Critical couplings of the well 1/(1 + r)⁶ in two dimensions, from Birman–Schwinger traces

In the continuum in two dimensions, H = −∇² − g v(r) (ħ = 1, mass ½), with v(r) = 1/(1 + r)⁶. Bound states with |m| = 1 appear at couplings g₁ < g₂ < …. Bound the first two from the sums Tₙ = Σⱼ gⱼ⁻ⁿ, then repeat for |m| = 2 and for |m| = 3.

Bounds are rounded outwards (lower ones down, upper ones up). Percentages come from the printed numbers.

At zero energy the radial function is r f, with f″ + 3f′/r = −g v f and f(0) = 1. It decays when the Jost function D(g) = f(∞) vanishes. Expanding f = Σ(−g)ⁿfₙ gives f₀ = 1 and fₙ₊₁(r) = ∫₀^r s v(s) [1 − (s/r)²] fₙ(s) ds/2, and these nested integrals were enclosed with piecewise Taylor polynomials in 0.5 s. With D = Σ(−g)ⁿdₙ:

d₁ = ∫ r v dr/2 = 1/40 = 0.025
d₂ ≈ 0.0002281746, d₃ ≈ 1.087523×10⁻⁶, d₄ ≈ 3.186901×10⁻⁹, d₅ ≈ 6.321426×10⁻¹², d₆ ≈ 9.048028×10⁻¹⁵

Decimals are shown rounded, and later steps use unrounded values. D is the determinant Π(1 − g/gⱼ) of a positive kernel, so T₁ = d₁, T₂ = d₁T₁ − 2d₂, and so on by Newton's identities:

T₂ ≈ 0.0006250000 − 0.0004563492 ≈ 0.0001686508
T₃ ≈ 4.216270×10⁻⁶ − 5.704365×10⁻⁶ + 3.262569×10⁻⁶ ≈ 1.774474×10⁻⁶
T₄ ≈ 4.436185×10⁻⁸ − 3.848183×10⁻⁸ + 2.718808×10⁻⁸ − 1.274761×10⁻⁸ ≈ 2.032049×10⁻⁸
T₅ ≈ 2.384686×10⁻¹⁰, T₆ ≈ 2.821150×10⁻¹²

Positivity means Tₙ^(−1/n) < g₁ < Tₙ₋₁/Tₙ. By Bonferroni's inequalities, the first zero of D cut off at order n is a lower bound for odd n and an upper one for even n. A validated node count gives 84.1603 < g₁ < 84.1604, and brackets give each printed bound's relative error, from the middle of that interval.

n | Tₙ^(−1/n) | Tₙ₋₁/Tₙ | zero at order n
1 | 40.0 (52%) | none | 40.0 (52%)
2 | 77.0 (8.5%) | 148.3 (76%) | none
3 | 82.5 (2.0%) | 95.1 (13%) | 69.4 (18%)
4 | 83.75 (0.49%) | 87.4 (3.8%) | none
5 | 84.04 (0.14%) | 85.3 (1.4%) | 83.37 (0.94%)
6 | 84.125 (0.042%) | 84.53 (0.44%) | 84.240 (0.095%)

Four traces also define a 2×2 Ritz problem, (T₁ − gT₂)(T₃ − gT₄) = (T₂ − gT₃)², or g² − 750.0501g + 57198.10 = 0. Its roots G₁ ≈ 86.155 and G₂ ≈ 663.89 give g₁ ≤ 86.2, 1.6 times closer than T₃/T₄, and g₂ ≤ 664. Taking G₂⁻⁴ ≈ 5.15×10⁻¹² out of T₄ raises that trace's bound from 83.7561 to g₁ ≥ 83.7614, which removes 1.3% of its error. Taking G₁⁻² ≈ 0.00013472 out of T₂ gives g₂ ≥ 171, which is 26% below the node count's g₂ ≈ 229.63.

For |m| = 2, the kernel is [1 − (s/r)⁴]/4:
d₁ = ∫ r v dr/4 = 1/80 = 0.0125
d₂ ≈ 0.00006669599, d₃ ≈ 2.061172×10⁻⁷, d₄ ≈ 4.211934×10⁻¹⁰
T₂ ≈ 0.00015625000 − 0.00013339198 ≈ 0.00002285802
T₃ ≈ 2.85725203×10⁻⁷ − 8.33699898×10⁻⁷ + 6.18351513×10⁻⁷ ≈ 7.037682×10⁻⁸
T₄ ≈ 8.797102×10⁻¹⁰ − 1.524538×10⁻⁹ + 2.576465×10⁻⁹ − 1.684774×10⁻⁹ ≈ 2.468632×10⁻¹⁰
Then g² − 2141.036g + 517781.8 = 0, so 252.3 ≤ g₁ ≤ 278 and, from T₃, 347 ≤ g₂ ≤ 1864.

For |m| = 3, the kernel is [1 − (s/r)⁶]/6:
d₁ = ∫ r v dr/6 = 1/120 ≈ 0.008333333
d₂ ≈ 0.00003127184, d₃ ≈ 7.097709×10⁻⁸, d₄ ≈ 1.103503×10⁻¹⁰
T₂ ≈ 0.000069444444 − 0.000062543681 ≈ 6.900763×10⁻⁶
T₃ ≈ 5.75063613×10⁻⁸ − 2.605986712×10⁻⁷ + 2.129312624×10⁻⁷ ≈ 9.838953×10⁻⁹
T₄ ≈ 8.199127×10⁻¹¹ − 2.1579957×10⁻¹⁰ + 5.9147573×10⁻¹⁰ − 4.4140102×10⁻¹⁰ ≈ 1.626641×10⁻¹¹
Then g² − 4380.340g + 2225273 = 0, so 497 ≤ g₁ ≤ 587 and, from T₄, 598 ≤ g₂ ≤ 3794.

In these two cases node counts give g₁ ≈ 258.47 and 523.67, and g₂ ≈ 478.00 and 817.43, so g₂/g₁ goes from 2.73 to 1.85 and 1.56. Bargmann's 1/T₁ now falls short of g₁ by 69% and 77%, and T₂^(−1/2) by 19% and 27%. These intervals don't order the second |m| = 1 level and the first |m| = 3 level, which the node count puts at g ≈ 229.63 and 523.67.